A parabolic quantum dot with Rashba coupling in a magnetic field

An electron in the continuum plane has H = ½π² + ½r² + (σ_xπ_y − σ_yπ_x) + ½σ_z, with π = p + 0.75(−y, x) for a field B = 1.5, Pauli matrices σ and ħ = m = e = 1. Enclose E, the lowest level with J = L_z + σ_z/2 = 1/2.

Bounds, including intermediate ones, are rounded outwards (lower ones down, upper ones up). Relative gaps and percentages come from the printed numbers.

The Fock–Darwin frequencies are Ω = √(1 + 0.5625) = 1.25 and Ω ± B/2 = 2 and 0.5. With n₊ and n₋ circular quanta, L_z = n₊ − n₋ and the energy is 1.25 + 2n₊ + ½n₋ + ½σ_z. The coupling raises n₊ while turning ↑ to ↓, with the squared element (1·2)²(n₊ + 1)/1.25 = 3.2(n₊ + 1), and raises n₋ while turning ↓ to ↑, with 0.2(n₋ + 1). The sector is a chain with energies aᵢ and bonds bᵢ from i to i + 1:
i | n₊, n₋, spin | aᵢ | bᵢ²
0 | 0, 0, ↑ | 1.75 | 3.2
1 | 1, 0, ↓ | 2.75 | 0.2
2 | 1, 1, ↑ | 4.25 | 6.4
3 | 2, 1, ↓ | 5.25 | 0.4
4 | 2, 2, ↑ | 6.75 | 9.6
5 | 3, 2, ↓ | 7.75 | 0.6
6 | 3, 3, ↑ | 9.25 | 12.8
7 | 4, 3, ↓ | 10.25 | 0.8

Read as a gauge field, the coupling costs 1, and the diamagnetic inequality gives H ≥ 1 − 1 − 0.5 = −0.5. Completing a square on each mode instead leaves 1.25 + 0.5 − 1.6 for ↑ and 1.25 − 0.5 − 0.4 for ↓, so H ≥ 0.15.

Cutting the chain gives upper bounds. For lower bounds, Cauchy–Schwarz trades each bond b of the tail for shifts −w and −b²/w of its two sites. If the tail then stays above ε, there are at most as many levels below ε as negative pivots dᵢ = aᵢ − ε − bᵢ²/dᵢ₊₁.

Keep 3 sites, with w alternating between 1.4 and 0.083 from b₂ on. Site 3 becomes 5.25 − 0.083 − 6.4/1.4 ≥ 0.595, and site 4 becomes 6.75 − 1.4 − 0.4/0.083 ≥ 0.530. Every two sites these rise by 0.21 and 0.090. At ε = 0.362:
  d₂ = 3.888 − 1.4 ≈ 2.488
  d₁ = 2.388 − 0.2/2.488 ≈ 2.3076
  d₀ = 1.388 − 3.2/2.3076 ≈ 0.0013
With no negative pivots, E ≥ 0.362. The plain cut at ε = 0.374 has
  d₂ = 3.876
  d₁ = 2.376 − 0.2/3.876 ≈ 2.3244
  d₀ = 1.376 − 3.2/2.3244 ≈ −0.00070
With one negative pivot, E ≤ 0.374.

Keep 6 sites, with w alternating between 0.083 and 1.4 from b₅ on. Site 6 becomes 9.25 − 1.4 − 0.6/0.083 ≥ 0.62108433, and site 7 becomes 10.25 − 0.083 − 12.8/1.4 ≥ 1.02414285. Every two sites these rise by 0.090 and 0.21. At ε = 0.36359656:
  d₅ = 7.38640344 − 0.083 ≈ 7.30340344
  d₄ = 6.38640344 − 9.6/7.30340344 ≈ 5.07194778
  d₃ = 4.88640344 − 0.4/5.07194778 ≈ 4.80753827
  d₂ = 3.88640344 − 6.4/4.80753827 ≈ 2.55516079
  d₁ = 2.38640344 − 0.2/2.55516079 ≈ 2.308130479
  d₀ = 1.38640344 − 3.2/2.308130479 ≈ 0.000000016
With no negative pivots, E ≥ 0.36359656. The plain cut at ε = 0.36359729 has
  d₅ = 7.38640271
  d₄ = 6.38640271 − 9.6/7.3864027 ≈ 5.0867173
  d₃ = 4.88640271 − 0.4/5.0867173 ≈ 4.80776653
  d₂ = 3.88640271 − 6.4/4.80776653 ≈ 2.55522326
  d₁ = 2.38640271 − 0.2/2.55522326 ≈ 2.308131663
  d₀ = 1.38640271 − 3.2/2.308131663 ≈ −0.0000000032
With one negative pivot, E ≤ 0.36359729.

In exact arithmetic, with gaps relative to the oscillator energy 1.25:
sites | first w | lower | upper | relative gap | seconds
1 | 1.4 | 0.3 | 1.8 | 1.2 | 0.03
2 | 0.083 | 0.361 | 0.393 | 0.026 | 0.04
3 | 1.4 | 0.362 | 0.374 | 0.0096 | 0.04
4 | 0.083 | 0.36358 | 0.36384 | 2.1e-4 | 0.04
5 | 1.4 | 0.363592 | 0.363648 | 4.5e-5 | 0.05
6 | 0.083 | 0.36359656 | 0.36359729 | 5.8e-7 | 0.04
8 | 0.083 | 0.3635966035 | 0.3635966046 | 8.8e-10 | 0.05

The eigenstate's weights on sites 0 to 5 are about 0.6157, 0.3698, 0.0113, 0.0031, 4.9e-5 and 8.8e-6 (uncertified). They give ⟨σ_z⟩ ≈ 0.254. Second-order perturbation theory from site 0 gives 1.75 − 3.2/1 ≈ −1.450, which is below the best lower bound by 145% of 1.25.

The lowest level at six values of J:
J | without the coupling | lower | upper
3/2 | 3.75 | 1.64295 | 1.64296
1/2 | 1.75 | 0.36359 | 0.36360
−1/2 | 0.75 | 0.43166 | 0.43167
−3/2 | 1.25 | 0.77083 | 0.77084
−5/2 | 1.75 | 1.14464 | 1.14465
−7/2 | 2.25 | 1.53679 | 1.53680
Of these, J = 1/2 is the lowest.